Is there a complete gap above band 8 of a hexagonal lattice with space group P31c?

An atom in the infinite continuum has H = −∇² + V with

V = −[sin x − sin y − sin(x − y)] sin z − 0.8 [sin(2x − y) − sin(x − 2y) − sin(x + y)] + 1.5 [sin 2x − sin 2y − sin(2x − 2y)] cos z.

The coordinates are the phases bᵢ·r of the cell's reciprocal basis, so ∇² = ∂x² + ∂x∂y + ∂y² + 1.5∂z², with energies in units of ħ²b₁²/2m. Reciprocal vectors G = (h, j, l) have integer entries, and |G|² = h² + hj + j² + 1.5l². Bound Δ = min E₉(k) − max E₈(k), over the whole Brillouin zone of the primitive cell. Γ is the point k = 0.

Bounds are rounded outwards (lower ones down, upper ones up), and squared distances are rounded up. Percentages and bounds on Δ come from the printed numbers, unless marked “before rounding” or “by slope”.

Term by term V ≥ −(1×3 + 0.8×3 + 1.5×3) = −9.9, and subdividing the cell proves V ≥ v = −4.69. Treated as separate oscillators (uncertified), the wells give Δ ≈ 3.1.

well at (in units of π) | per primitive cell | V | curvatures κ | quanta √(2κ) | lowest level
(2/3, 4/3, 0.19) | 2 | −4.68 | 7.03, 7.21, 7.21 | 3.75, 3.80, 3.80 | 1.00
(0.44, 0.69, 0.92) | 6 | −4.47 | 4.75, 7.25, 9.70 | 3.08, 3.81, 4.40 | 1.18

Symmetry and time reversal leave 1/12 of the zone, a polyhedron with corners A = (0, 0, 1/2), A′ = (0, 0, −1/2), L = (1/2, 0, 1/2), L′ = (1/2, 0, −1/2), H = (1/3, 1/3, 1/2) and H′ = (1/3, 1/3, −1/2), where |k|² ≤ 17/24. Plane waves up to a cutoff give upper bounds. On the rest H(k) ≥ d(G) = (|G| − |k|max)² − 4.69. If every d exceeds 1.5, subtracting Σ V|G⟩⟨G|V/(d − 1.5) over them (Schur) gives a lower matrix, whose levels below 1.5 are lower bounds at every k. Where a coarse search puts the edges, the two matrices give:

G² up to | waves | least d | E₈ at K = (1/3, 1/3, 0) | E₉ at K = (1/3, 1/3, 0)
3 | 27 | (√4 − 0.842)² − 4.69 ≈ −3.3 | ≤ 1.283, no lower bound | ≤ 1.606, no lower bound
6 | 59 | (√7 − 0.842)² − 4.69 ≈ −1.4 | ≤ 0.888, no lower bound | ≤ 1.136, no lower bound
10.5 | 149 | (√12 − 0.842)² − 4.69 ≈ 2.2 | [0.158, 0.578] | [0.815, 1.028]
16.5 | 271 | (√17.5 − 0.842)² − 4.69 ≈ 6.5 | [0.498, 0.524] | [0.9921, 0.9994]
22.5 | 451 | (√24 − 0.842)² − 4.69 ≈ 11.8 | [0.5108, 0.5125] | [0.99603, 0.99692]

With 451 waves, the symmetry points and corners show that Δ ≤ 0.997 − 0.51 = 0.487:

k | levels for V = 0 | lower bands, roughly | E₈ | E₉
Γ | 0, 1 (×6), 3/2 (×2) | −0.85, −0.36, −0.31, −0.31, 0.18, 0.40, 0.40 | [0.446, 0.448] | [1.303, 1.305]
M = (1/2, 0, 0) | 1/4 (×2), 3/4 (×2), 7/4 (×8) | −0.72, −0.64, −0.41, −0.10, 0.16, 0.44, 0.49 | [0.506, 0.508] | [1.039, 1.040]
K = (1/3, 1/3, 0) | 1/3 (×3), 4/3 (×3), 11/6 (×6) | −0.67, −0.67, −0.48, 0.05, 0.05, 0.44, 0.51 | [0.510, 0.513] | [0.996, 0.997]
A | 3/8 (×2), 11/8 (×12) | −0.61, −0.61, −0.03, −0.03, −0.03, −0.03, 0.20 | [0.198, 0.201] | [1.383, 1.385]
L | 5/8 (×4), 9/8 (×4), 17/8 (×8) | −0.56, −0.56, −0.17, −0.17, −0.06, −0.06, 0.31 | [0.308, 0.311] | [1.333, 1.336]
H | 17/24 (×6), 41/24 (×6) | −0.56, −0.56, −0.17, −0.16, −0.09, −0.09, 0.33 | [0.332, 0.336] | [1.289, 1.292]

In between, use that H(k) − |k|² is affine in k. Cut the domain into eight cells and freeze the eight lowest states of each centre. Their top Ritz value is at least E₈ and convex in k, so the corners prove E₈ ≤ 1.280, as the two worst cells each keep the better bound that the same test gave on a larger cell, from which they were cut:

corners (worst 6 cells) | top Ritz value there | bound kept from a larger cell
A, L, L′, (1/6, 1/6, 0) | 0.679, 0.728, 1.914, 0.582 | 1.280 on A, L, L′, H′
(1/6, 1/6, 0), L, L′, H′ | 0.627, 1.826, 0.710, 0.753 | 1.280 on A, L, L′, H′
(1/6, 1/6, 0), (5/12, 1/6, 0), H, H′ | 0.541, 0.523, 1.160, 1.184 | –
A, A′, (1/4, 0, 0), (1/6, 1/6, 0) | 1.136, 1.136, 0.493, 0.518 | –
A, L, H, (1/6, 1/6, 0) | 0.389, 0.440, 0.498, 0.850 | –
(1/6, 1/6, 0), A′, L′, H′ | 0.844, 0.404, 0.457, 0.489 | –

For E₉, cut the domain afresh, and in each cell add to the lower matrix a large multiple of the projector on the centre's eight lowest states. That has rank eight, so the least eigenvalue μ is still at most E₉. For any point c, μ − |k − c|² is concave in k, so its least value at the corners bounds the whole cell. With rounded entries this gives E₉ ≥ 0.355, as the two worst cells each keep the better bound that the same test gave on a larger cell, from which they were cut:

corners (worst 6 cells) | μ there | c | squared distance to c | least difference | bound kept from a larger cell
A, L, L′, (1/6, 1/6, 0) | 0.992, 1.162, 0.438, 1.109 | (0.33, 0, −0.16) | 0.763, 0.683, 0.203, 0.066 | 0.229 | 0.355 on A, L, L′, H′
(1/6, 1/6, 0), L, L′, H′ | 1.063, 0.435, 1.244, 1.179 | (0.46, 0.09, 0.23) | 0.149, 0.116, 0.806, 0.844 | 0.319 | 0.355 on A, L, L′, H′
A, A′, (1/4, 0, 0), (1/6, 1/6, 0) | 0.839, 0.832, 1.159, 1.112 | (0, 0, 0) | 0.375, 0.375, 0.063, 0.084 | 0.457 | –
(1/6, 1/6, 0), (5/12, 1/6, 0), H, H′ | 1.066, 1.005, 0.907, 1.022 | (0.33, 0.33, 0.04) | 0.083, 0.023, 0.318, 0.438 | 0.584 | –
(1/6, 1/6, 0), A′, L′, H′ | 0.934, 1.170, 1.274, 1.190 | (0.16, 0.16, −0.14) | 0.030, 0.272, 0.282, 0.285 | 0.898 | –
A, L, H, (1/6, 1/6, 0) | 1.183, 1.247, 1.221, 0.925 | (0.15, 0.15, 0.12) | 0.285, 0.310, 0.318, 0.023 | 0.898 | –

Conversely, E₈ ≥ 0.5108 at K = (1/3, 1/3, 0) and E₉ ≤ 0.99692 there too, so Δ ≤ 0.48612. The slack is the distance to that, as a share of its size. Now bisect the worst cell repeatedly, each half keeping its parent's bound if that is better. Here the corner values and distances aren't rounded. For comparison, the last column uses only that √(E + 4.69) has slope at most 1 in k, with at least as many cells.

cells | max E₈ ≤ | min E₉ ≥ | Δ ≥ | slack | time | Δ ≥, by slope
3 + 3 | 2.325 | 0.043 | −2.282 | 569% | 2.0 s | −8.071
8 + 8 | 1.280 | 0.355 | −0.925 | 290% | 6.6 s | −6.182
40 + 40 | 0.688 | 0.974 | 0.286 | 41% | 36 s | −2.661
200 + 200 | 0.562 | 0.994 | 0.432 | 11% | 170 s | −1.096
800 + 200 | 0.5153 | 0.9948 | 0.4795 | 1.4% | 250 s | −0.338

So 0.4795 ≤ Δ ≤ 0.48612, and the gap is complete. Before rounding, the cutoff's uncertainty in the two levels behind the upper bound makes up 38% of this interval. The cells that could still hold the edges are too spread out to locate them. The oscillator estimate is about 6.4 to 6.5 times the gap.

The same proof at other depths gives:

V scaled by | max E₈ | min E₉ | Δ
0.25 | [1.709, 1.754] | [1.372, 1.373] | [−0.382, −0.336]
0.5 | [1.408, 1.471] | [1.262, 1.264] | [−0.209, −0.144]
0.75 | [0.999, 1.051] | [1.126, 1.128] | [0.075, 0.129]
1 | [0.5108, 0.5153] | [0.9948, 0.99692] | [0.4795, 0.48612]

The gap opens between 0.5 and 0.75 times this depth.